How much frustration a ferromagnet on the J₁–J₂ square lattice survives, J = (−1, J₂)

Spins 1/2 sit on the infinite J₁–J₂ square lattice. Its 2D cell has one site (A), and A(1,0) is A shifted by (1,0) cells. Each cell's four bonds form two symmetry classes:
class 1, J₁ = −1: A–A(1,0), A–A(0,1) (first neighbours, making a connected net)
class 2, J₂ > 0: A–A(1,1), A–A(1,−1) (second neighbours, making separate nets)
H = Σ J Sᵢ·Sⱼ counts each bond once, with ħ = 1. Bound J₂*, the largest J₂ at which the fully polarized state is a ground state.

Bounds are rounded outwards (lower ones down, upper ones up), and a tiny safety margin can shift even round values. Gaps and percentages come from the printed bounds.

Let p₁, p₂ average the singlet projector Π = 1/4 − S·S by class. A cell's energy exceeds the polarized state's by 2p₁ − 2J₂p₂. Three spins obey aΠ₁₂ + bΠ₂₃ ≥ Π₁₃/(1/a + 1/b) for a, b > 0, like conductances in series. The path A–A(1,0)–A(1,1) spans a class-2 bond. Sharing each ferromagnetic coupling among that path's symmetry copies gives 1/2 to each of its two class-1 bonds. So J₂* ≥ 1/(2 × 2) = 1/4.

To test magnons of long wavelength, tilt the spins by small angles proportional to u = 0 on A, growing by 1 and 0 per cell along the axes. A bond's Π is then proportional to (Δu)², and by class Σ(Δu)² is 1 and 2 × 1² = 2. So J₂* ≤ 1/2 = 0.5.

Each of these optimized states lies below the polarized one for J₂ over its entry, by interval arithmetic.
state | J₂* ≤
two magnons over 3000 nearby relative positions, with Bloch phases (0°, 0°) per cell | 0.408
three magnons over 9000 nearby relative positions, with Bloch phases (0°, 0°) per cell | 0.411
four magnons over 12000 nearby relative positions, with Bloch phases (0°, 0°) per cell | 0.415
one 16-site cluster joined by four 4-site gates, repeated by (3,2) (2,−4), with p₂ = 0.50 | 0.406

Spread the coefficients of 2p₁ − 2J₂p₂ over a cluster to make an operator W, perhaps with added terms whose weights cancel over equivalent places. If W ≥ 0, then summing its symmetry copies shows that no state lies below the polarized one, so J₂* ≥ J₂. Here are six of 45 clusters tried with tuned weights, each the best trade-off of bound and simplicity in its size range, except V, picked as a weaker contrast:
I, a triangle: A, A(1,0), A(0,−1)
II, a tetrahedron with four of its twelve neighbours: A, A(1,0), A(0,−1), A(1,−1), A(−1,−1), A(0,−2), A(−1,0), A(1,−2)
III, a tetrahedron with seven of its twelve neighbours: A, A(1,0), A(0,−1), A(1,−1), A(−1,−2), A(−1,−1), A(0,−2), A(−1,0), A(1,−2), A(0,1), A(2,−1)
IV, a tetrahedron with nine of its twelve neighbours: A, A(1,0), A(0,−1), A(1,−1), A(−1,−2), A(−1,−1), A(0,−2), A(−1,0), A(1,−2), A(0,1), A(2,−1), A(2,0), A(1,1)
V, A with its eight neighbours and four further sites: A, A(1,0), A(−1,0), A(0,1), A(0,−1), A(1,1), A(1,−1), A(−1,1), A(−1,−1), A(2,0), A(−2,0), A(0,2), A(0,−2)
VI, a class-2 bond with its twelve neighbours: A, A(1,1), A(1,0), A(0,1), A(−1,−1), A(2,2), A(−1,0), A(0,−1), A(2,1), A(1,2), A(2,0), A(1,−1), A(−1,1), A(0,2)
The table has the best J₂ at which a search by Newton's method certified each, to 0.001, with the number of free weights in brackets.
cluster | sites | equal weights | tuned weights | added pair terms | added four-site terms | gap relative to 0.406 | seconds
I | 3 | 0.249 | none free | none free | not run | 39% | <0.1
II | 8 | 0.307 | 0.328 (8) | 0.331 (11) | 0.333 (73) | 18% | 1
III | 11 | 0.276 | 0.348 (13) | 0.351 (24) | not run | 14% | 4
IV | 13 | 0.297 | 0.354 (17) | 0.355 (35) | not run | 13% | 33
V | 13 | 0.304 | 0.350 (4) | 0.354 (8) | not run | 13% | 5
VI | 14 | 0.322 | 0.357 (10) | 0.357 (20) | not run | 12% | 18

At J₂ = 0.35, number the sites of VI from 1 to 14 and share out these weights evenly:
Π, class 1, total 2: 0.87 over 1–3, 1–4, 2–3, 2–4; 0.52 over 1–7, 1–8, 2–9, 2–10; 0.33 over 3–11, 3–12, 4–13, 4–14; 0.14 over 5–7, 5–8, 6–9, 6–10; 0.14 over 7–13, 8–12, 9–11, 10–14
Π, class 2, total −0.7: −0.09 over 1–2; −0.06 over 1–5, 2–6; −0.17 over 1–12, 1–13, 2–11, 2–14; −0.09 over 3–4; −0.17 over 3–8, 3–9, 4–7, 4–10; −0.07 over 7–8, 9–10; −0.05 over 11–12, 13–14
Interval Cholesky factorization proves W ≥ 0.0034 outside the polarized multiplet, where it vanishes, so J₂* ≥ 0.35. The table's 0.357 comes from a separate certificate at that J₂, with the weights tuned to seven decimals.

The best lower bound is the table's entry for VI with tuned weights, whose certificate isn't printed. So 0.357 ≤ J₂* ≤ 0.406. Cluster VI closes 69% of the distance from 0.25 to 0.406. The softest single magnon found would put the threshold at 0.500, which the state of one 16-site cluster joined by four 4-site gates proves too high by at least 0.094.